Two-dimensional BeB⁸⁺ at a bond length of 1, odd in x: from a local energy fitted at a few configurations to a proof

An electron moves in the xz plane around two fixed nuclei on the z axis: A, of charge 5, at z = −0.5, and B, of charge 4, at z = 0.5. The boron nucleus is A, not B. The electron's distances are a from A and b from B. E is the lowest level that is odd in x. In atomic units, without the constant Coulomb energy between A and B,
  H = −∇²/2 + V, with V = −5/a − 4/b.
A large variational calculation gives E ≈ −9.74605 (computed), and the continuum for this symmetry starts at 0. The task is to prove a lower bound without a basis set.

Use the elliptic coordinates λ = a + b and μ = a − b, and let p = λ² − μ², so that λ ≥ 1, −1 ≤ μ ≤ 1 and V = 2μ/p − 18λ/p. The lowest state is unique and has no nodes beyond those that its symmetry forces, so it is χ times a function of λ and μ, where χ = x. As ∇²χ = 0, ∇²(χf) = χΔf, where Δf = ∇²f + 2∇χ·∇f/χ. Then
  |∇λ|² = 4(λ² − 1)/p, |∇μ|² = 4(1 − μ²)/p, ∇λ·∇μ = 0, Δλ = 12λ/p, Δμ = −12μ/p.

The local energy of φ = χ exp(−S) is
  W = Hφ/φ = V + ΔS/2 − |∇S|²/2.
For any state ψ of this form, integration by parts gives ⟨ψ|H − W|ψ⟩ = ∫|∇ψ − ψ∇φ/φ|²/2 ≥ 0, so E ≥ inf W (Barta's inequality). Here S must be finite inside the region. It may have cusps, but no kink across a line, which would add a delta function to W. It is easy to choose the coefficients that maximize the lowest W on a sample of configurations, but that proves nothing, since the optimum tends to push W down wherever it is not sampled. So minimize W numerically to find a counterexample, a simple configuration where W is lower, add it to the sample, and optimize again. The coefficients are rounded one at a time, optimizing the rest again. Rounding can lower W a little. The final bound is a round number just below inf W, and its gap to E comes from the printed numbers. Where W can diverge, the constraint is that its leading coefficient is not negative. Limits are for ε → 0⁺.

Take S = αλ + βμ + γ/(4 − μ) + δ ln(1 + μ²) + ηλ/(2 + λ), for which
  W = 6(α − 3)λ/p + 2(1 − 3β)μ/p + 4δ(1 − μ²)/(p(1 + μ²)) − 12δμ²/(p(1 + μ²)) − 8δμ²(1 − μ²)/(p(1 + μ²)²) + 6ηλ/(p(2 + λ)) − 4η(λ² − 1)/(p(2 + λ)²) − 6ηλ²/(p(2 + λ)²) + 4ηλ(λ² − 1)/(p(2 + λ)³) − 6γμ/(p(4 − μ)²) + 4γ(1 − μ²)/(p(4 − μ)³) − 2(α + η/(2 + λ) − ηλ/(2 + λ)²)²(λ² − 1)/p − 2(1 − μ²)(β + 2δμ/(1 + μ²) + γ/(4 − μ)²)²/p.
The last three terms of S were picked by scanning about 40 simple ones, with constants sized from the variational wave function. That scan already optimized S over all configurations, and proved E ≥ −9.792 with
  S = 2.156λ + 2.494μ − 31.7/(4 − μ) − 0.19 ln(1 + μ²) − 1.07λ/(2 + λ).
Here the coefficients are found again from a sample, and the known optimum's gap to E sets how finely to round, and when to stop.

Begin with a sample of typical configurations, drawn at random from the variational wave function and moved to the nearest points of a coarse grid:
  λ = 2, μ = −0.5 (0.75 from A): W ≈ −9.8667 + 3.2α + 0.8β + 0.048285γ − 0.256δ + 0.3η − (1.2649α + 0.15811η)² − (0.63246β + 0.031232γ − 0.50596δ)²
  λ = 1.5, μ = −1 (on the axis, 0.25 from A): W ≈ −23.2 + 7.2α + 4.8β + 0.192γ − 4.8δ + 0.98892η − (1.4142α + 0.23089η)²
  λ = 1.5, μ = 0 (in the midplane): W ≈ −12 + 4α + 0.02778γ + 1.778δ + 0.5494η − (1.054α + 0.1721η)² − (0.9428β + 0.05893γ)²
  λ = 1.5, μ = −0.5 (0.50 from A): W ≈ −14 + 4.5α + 1.5β + 0.090535γ − 0.48δ + 0.61808η − (1.118α + 0.18254η)² − (0.86603β + 0.042767γ − 0.69282δ)²
  λ = 1.25, μ = 0.5 (0.38 from B): W ≈ −16.381 + 5.7143α − 2.2857β − 0.13328γ − 0.73143δ + 0.98212η − (0.92582α + 0.1753η)² − (1.069β + 0.087269γ + 0.85524δ)²
  λ = 2, μ = −1 (on the axis, 0.50 from A): W = −2α² − αη/2 − η²/32 + 4α + 2β + 2γ/25 − 2δ + 3η/8 − 38/3

Round 1. The best coefficients for the sample are about η = −40, δ = −4.6, γ = 176, β = −10.72 and α = 7.5066, and the lowest W in it is then −8.367. That is above the computed E, so W must be lower somewhere else.
A counterexample is λ = 1 + ε, μ = 1 (at B), where
  εW → 3α − 3β − γ/3 − 3δ + 2η/3 − 8.
With these coefficients that is −25, so W → −∞. Add it to the sample.

Round 2. The best coefficients for the sample are about η = −9.2, δ = −0.84, γ = −15.1, β = 1.067 and α = 3.2604, and the lowest W in it is then −9.377. That is above the computed E, so W must be lower somewhere else.
A counterexample is λ = 1, μ = ε − 1 (at A), where
  εW → 3α + 3β + 3γ/25 − 3δ + 2η/3 − 10.
With these coefficients that is −2.4, so W → −∞. Add it to the sample.

Round 3. The best coefficients for the sample are about η = −1.2, δ = −0.22, γ = −29.4, β = 2.379 and α = 2.177, and the lowest W in it is then −9.781.
A counterexample is λ = 1, μ = 0.6 (between A and B, 0.20 from B), where
  W ≈ −26.25 + 9.375α − 5.625β − 0.3848γ − 3.579δ + 2.083η − (1.414β + 0.1223γ + 1.248δ)².
With these coefficients that is −9.878. Add it to the sample.

Round 4. The best coefficients for the sample are about η = −1.1, δ = −0.2, γ = −31.3, β = 2.471 and α = 2.1596, and the lowest W in it is then −9.783.
A counterexample is λ = 1, μ = −0.2 (between A and B, 0.40 from A), where
  W ≈ −19.167 + 6.25α + 1.25β + 0.12485γ + 3.0695δ + 1.3889η − (1.4142β + 0.080171γ − 0.54393δ)².
With these coefficients that is −9.827. Add it to the sample.

Round 5. The best coefficients for the sample are about η = −1.04, δ = −0.2, γ = −31, β = 2.458 and α = 2.1513, and the lowest W in it is then −9.787.
A counterexample is λ = 1.4, μ = −0.2 (0.60 from A), where
  W ≈ −13.333 + 4.375α + 0.625β + 0.062426γ + 1.5348δ + 0.65515η − (α + 0.17301η)² − (β + 0.056689γ − 0.38462δ)².
With these coefficients that is −9.800. Add it to the sample.

Round 6. The best coefficients for the sample are about η = −1.07, δ = −0.19, γ = −31.6, β = 2.49 and α = 2.156, and the lowest W in it is then −9.791.
No configuration is much lower now. With S = 2.156λ + 2.49μ − 31.6/(4 − μ) − 0.19 ln(1 + μ²) − 1.07λ/(2 + λ), the inequality W ≥ −9.796, with its denominators cleared, was verified rigorously for all configurations by Bernstein subdivision. That proves E ≥ −9.796, which leaves a gap of 0.050 to the computed E. This bound is worse than the −9.792 that the scan had already proved. Without rounding, the lowest W in the sample could reach −9.790 (computed). So no coefficients can give more than about that, and the rest of the gap needs more terms.